The scattering parameter of the tail ln(r)/r⁶ outside a hard core in two dimensions, |m| = 1, bounded by its Born series

In the continuum in two dimensions, H = −∇² + g v(r) (ħ = 1, mass ½), with v(r) = ln(r)/r⁶ outside a hard core at r = 1, where the wavefunction vanishes. At zero energy and |m| = 1 the radial function R approaches r − a/r. How tightly do N Born terms confine a at g = −55 and g = 300, and what changes with v divided by r²?

Bounds are rounded outwards (lower ones down, upper ones up), as is the limit on the eigenvalues x, but coefficients in formulas go to the nearest. Percentages, except shares of μ, come from the printed numbers.

Expand r R = Σ(−g)ⁿfₙ from the free solution f₀ = r² − 1. Later orders are bounded and solve −fₙ₊₁″ + fₙ₊₁′/r = v fₙ with fₙ₊₁(1) = 0. Then a = 1 + m₀g − m₁g² + m₂g³ − …, with mₙ = fₙ₊₁(∞).

v f₀ = ln(r)/r⁴ − ln(r)/r⁶
f₁ = 11/144 − 3/(32r²) − ln(r)/(8r²) + 5/(288r⁴) + ln(r)/(24r⁴)
m₀ = 11/144 ≈ 0.07638889
v f₁ = 11 ln(r)/(144r⁶) − 3 ln(r)/(32r⁸) − ln²(r)/(8r⁸) + 5 ln(r)/(288r¹⁰) + ln²(r)/(24r¹⁰)
f₂ = 5293/10368000 − 55/(41472r⁴) − 11 ln(r)/(3456r⁴) + 25/(27648r⁶) + ln(r)/(288r⁶) + ln²(r)/(384r⁶) − 17/(192000r⁸) − 13 ln(r)/(28800r⁸) − ln²(r)/(1920r⁸)
m₁ = 5293/10368000 ≈ 0.0005105131
m₂ ≈ 5.135290×10⁻⁶, m₃ ≈ 5.444020×10⁻⁸, m₄ ≈ 5.831762×10⁻¹⁰, m₅ ≈ 6.261735×10⁻¹², m₆ ≈ 6.727098×10⁻¹⁴

These are moments of a positive measure μ on the eigenvalues x of the Birman–Schwinger kernel K = √v (−∇²)⁻¹ √v, and a − 1 = ∫ g dμ/(1 + gx). Here Tr K = 5/288 ≈ 0.017361 and Tr K² = 1289/10368000 ≈ 0.00012432, which exceeds each x², so 0 < x < 1/89. For g > −89, Jensen's inequality for dμ shows that 1 + (11g/144)/(1 + 5293g/792000) is below a for repulsion and above it for attraction. For x dμ it gives a ≤ 1 + 11g/144 − (5293g²/10368000)/(1 + 0.0100591g). For (1 − 89x)dμ, whose mean is (m₁ − 89m₂)/(m₀ − 89m₁) ≈ 0.00172752, it gives a ≥ 1 + 0.0365769g/(1 + 0.00172752g) + 0.0398120g/(1 + g/89). With m₀m₂ − m₁² ≈ 1.3166×10⁻⁷, m₀m₃ − m₁m₂ ≈ 1.5370×10⁻⁹ and m₁m₃ − m₂² ≈ 1.4212×10⁻¹², the two-point Gauss rule sharpens the first formula to 1 + (11g/144 + 0.000381278g²)/(1 + 0.0116744g + 0.0000107951g²). Decimals are shown rounded, while these formulas, the Born sums and the bounds use unrounded ones. The tables use such rules for N moments, fixing nodes at the ends of the range as needed (Radau, Lobatto), and gaps are relative to a − 1 as found by direct integration.

At g = −55 the sector has no bound state, since 55 < 89:
N | Born sum | lower | upper | gap
1 | −3.201 | −10.00 | −3.20 | 87%
2 | −4.746 | −7.25 | −5.64 | 21%
3 | −5.600 | −6.96 | −6.65 | 4.0%
4 | −6.098 | −6.871 | −6.804 | 0.86%
5 | −6.392 | −6.827 | −6.81496 | 0.15%
6 | −6.565 | −6.81613 | −6.815437 | 0.0089%
Direct integration (uncertified) gives −6.815453, so the four-term sum misses by 9.2% and the Gauss rule by 0.15%.

At g = 300 the series diverges, its radius being below m₀/m₁ ≈ 149.6:
N | Born sum | lower | upper | gap
1 | 23.92 | 6.2 | 24.0 | 167%
2 | −22.03 | 8.6 | 13.5 | 46%
3 | 116.6 | 10.96 | 12.49 | 14%
4 | −324.3 | 11.45 | 12.00 | 5.2%
5 | 1093 | 11.51 | 11.656 | 1.4%
6 | −3472 | 11.6260 | 11.648 | 0.21%
7 | 11240 | 11.6269 | 11.62956 | 0.025%
Direct integration (uncertified) gives 11.62924, so the upper bound has 67% of the slack at N = 4.

With v divided by r²:
v f₀ = ln(r)/r⁶ − ln(r)/r⁸
f₁ = 13/1152 − 5/(288r⁴) − ln(r)/(24r⁴) + 7/(1152r⁶) + ln(r)/(48r⁶)
m₀ = 13/1152 ≈ 0.01128472
m₁ ≈ 0.00003455401, m₂ ≈ 1.325945×10⁻⁷, m₃ ≈ 5.243465×10⁻¹⁰
Now Tr K = 7/1152 ≈ 0.0060764 and Tr K² = 2549/151732224 ≈ 0.000016799, so 0 < x < 1/243. For g > −243, 1 + 0.00359369g/(1 + 0.000807991g) + 0.00769103g/(1 + g/243) ≤ a ≤ 1 + 13g/1152 − 0.0000345540g²/(1 + 0.00383731g). At g = −55 that is 0.24639 ≤ a ≤ 0.24686, around the integrated 0.2466123, a gap of 0.062% instead of 4.0%. The Gauss rule 1 + (13g/1152 + 0.0000152952g²)/(1 + 0.00441740g + 1.77625×10⁻⁶ g²) gives a ≤ 0.2466162. Numerically, the largest x is 1/251.1 instead of 1/93.07, and its share of μ 73% instead of 57%.